Is there a complete gap above band 1 of a hexagonal lattice with space group P6̄m2?

An atom in the infinite continuum has H = −∇² + V with

V = 0.6 cos z + 0.3 [sin x − sin y − sin(x − y)] cos z.

The coordinates are the phases bᵢ·r of the cell's reciprocal basis, so ∇² = ∂x² + ∂x∂y + ∂y² + 0.5∂z², with energies in units of ħ²b₁²/2m. Reciprocal vectors G = (h, j, l) have integer entries, and |G|² = h² + hj + j² + 0.5l². Bound Δ = min E₂(k) − max E₁(k), over the whole Brillouin zone of the primitive cell.

Bounds are rounded outwards (lower ones down, upper ones up), and squared distances are rounded up. Percentages and bounds on Δ come from the printed numbers, unless marked “before rounding” or “by slope”.

Term by term V ≥ −(0.6×1 + 0.3×3) = −1.5, and subdividing the cell proves V ≥ v = −1.38. Treated as separate oscillators (uncertified), the wells give Δ ≈ 0.83.

well at (in units of π) | per primitive cell | V | curvatures κ | quanta √(2κ) | lowest level
(2/3, 4/3, 1) | 1 | −1.38 | 0.390, 0.390, 0.690 | 0.883, 0.883, 1.17 | 0.09
(4/3, 2/3, 0) | 1 | −0.18 | 0.0897, 0.390, 0.390 | 0.424, 0.883, 0.883 | 0.92

Symmetry and time reversal leave 1/24 of the zone, a polyhedron with corners Γ = (0, 0, 0), A = (0, 0, 1/2), M = (1/2, 0, 0), K = (1/3, 1/3, 0), L = (1/2, 0, 1/2) and H = (1/3, 1/3, 1/2), where |k|² ≤ 11/24. Plane waves up to a cutoff give upper bounds. On the rest H(k) ≥ d(G) = (|G| − |k|max)² − 1.38. If every d exceeds 0.5, subtracting Σ V|G⟩⟨G|V/(d − 0.5) over them (Schur) gives a lower matrix, whose levels below 0.5 are lower bounds at every k. Where a coarse search puts the edges, the two matrices give:

G² up to | waves | least d | E₁ at H | E₂ at M
2 | 23 | (√3 − 0.677)² − 1.38 ≈ −0.3 | ≤ −0.079, no lower bound | ≤ 0.055, no lower bound
4.5 | 73 | (√5 − 0.677)² − 1.38 ≈ 1.1 | [−0.165, −0.135] | [0.0342, 0.0398]
7.5 | 157 | (√8 − 0.677)² − 1.38 ≈ 3.2 | [−0.14149, −0.14123] | [0.038769, 0.038815]

With 157 waves, the symmetry points and corners show that Δ ≤ 0.039 + 0.142 = 0.181:

k | levels for V = 0 | E₁ | E₂
Γ | 0, 1/2 (×2) | [−0.324, −0.323] | [0.424, 0.425]
A | 1/8 (×2) | [−0.316, −0.315] | [0.283, 0.284]
M | 1/4 (×2) | [−0.175, −0.174] | [0.038, 0.039]
K | 1/3 (×3) | [−0.146, −0.144] | [0.068, 0.069]
L | 3/8 (×4) | [−0.171, −0.170] | [0.053, 0.054]
H | 11/24 (×6) | [−0.142, −0.141] | [0.078, 0.079]

In between, use that H(k) − |k|² is affine in k. Cut the domain into eight cells and freeze the lowest state of each centre. Its energy is at least E₁ and convex in k, so the corners prove E₁ ≤ −0.058:

corners (worst 6 cells) | top Ritz value there
(1/6, 1/6, 1/4), M, K, H | −0.189, −0.128, −0.096, −0.058
Γ, M, L, (1/6, 1/6, 1/4) | −0.275, −0.104, −0.063, −0.244
Γ, A, L, (1/6, 1/6, 1/4) | −0.269, −0.289, −0.070, −0.244
(1/6, 1/6, 1/4), (1/6, 1/6, 1/2), L, H | −0.216, −0.230, −0.126, −0.072
(1/6, 1/6, 1/4), M, L, H | −0.194, −0.109, −0.133, −0.074
(1/6, 1/6, 0), M, K, (1/6, 1/6, 1/4) | −0.237, −0.131, −0.076, −0.220

For E₂, cut the domain afresh, and in each cell add to the lower matrix a large multiple of the projector on the centre's lowest state. That has rank one, so the least eigenvalue μ is still at most E₂. For any point c, μ − |k − c|² is concave in k, so its least value at the corners bounds the whole cell. With rounded entries this gives E₂ ≥ −0.025:

corners (worst 6 cells) | μ there | c | squared distance to c | least difference
Γ, M, (1/4, 0, 1/4), (1/6, 1/6, 1/4) | 0.417, −0.025, 0.245, 0.219 | M | 0.250, 0, 0.094, 0.115 | −0.025
Γ, M, (1/6, 1/6, 0), (1/6, 1/6, 1/4) | 0.422, −0.025, 0.214, 0.219 | M | 0.250, 0, 0.084, 0.115 | −0.025
(1/4, 0, 1/4), M, L, (1/6, 1/6, 1/4) | 0.233, 0.004, 0.017, 0.214 | (0.5, 0, 0.22) | 0.063, 0.025, 0.040, 0.084 | −0.023
Γ, A, L, (1/6, 1/6, 1/4) | 0.381, 0.266, −0.021, 0.218 | L | 0.375, 0.250, 0, 0.115 | −0.021
(1/6, 1/6, 1/4), M, L, H | 0.181, 0.026, 0.040, 0.048 | (0.43, 0.15, 0.22) | 0.066, 0.042, 0.057, 0.065 | −0.017
(1/6, 1/6, 1/4), A, L, H | 0.218, 0.281, 0.001, 0.017 | (0.43, 0.13, 0.5) | 0.093, 0.258, 0.013, 0.032 | −0.015

Conversely, E₁ ≥ −0.14149 at H and E₂ ≤ 0.038815 at M, so Δ ≤ 0.180305. The slack is the distance to that, as a share of its size. Now bisect the worst cell repeatedly, each half keeping its parent's bound if that is better. Here the corner values and distances aren't rounded. For comparison, the last column uses only that √(E + 1.38) has slope at most 1 in k, with at least as many cells.

cells | max E₁ ≤ | min E₂ ≥ | Δ ≥ | slack | time | Δ ≥, by slope
3 + 3 | −0.002 | −0.037 | −0.035 | 119% | 0.2 s | −1.621
8 + 8 | −0.058 | −0.025 | 0.033 | 82% | 0.6 s | −1.136
40 + 40 | −0.101 | 0.012 | 0.113 | 37% | 3.4 s | −0.563
200 + 200 | −0.1375 | 0.0377 | 0.1752 | 2.8% | 17 s | −0.188
800 + 800 | −0.14123 | 0.03876 | 0.17999 | 0.17% | 65 s | −0.013

So 0.17999 ≤ Δ ≤ 0.180305, and the gap is complete. Before rounding, the cutoff's uncertainty in the two levels behind the upper bound makes up nearly all of this interval. Discarding the cells whose bounds rule them out puts the minimum within 0.045 of M, up to symmetry. The oscillator estimate is about 4.6 times the gap.

The same proof at other depths gives:

V scaled by | max E₁ | min E₂ | Δ
0.25 | [0.337, 0.339] | [0.191, 0.192] | [−0.148, −0.145]
0.5 | [0.193, 0.198] | [0.190, 0.193] | [−0.008, 0.000]
0.75 | [0.034, 0.038] | [0.124, 0.126] | [0.086, 0.092]
1 | [−0.14149, −0.14123] | [0.03876, 0.038815] | [0.17999, 0.180305]

The gap opens between 0.25 and 0.75 times this depth.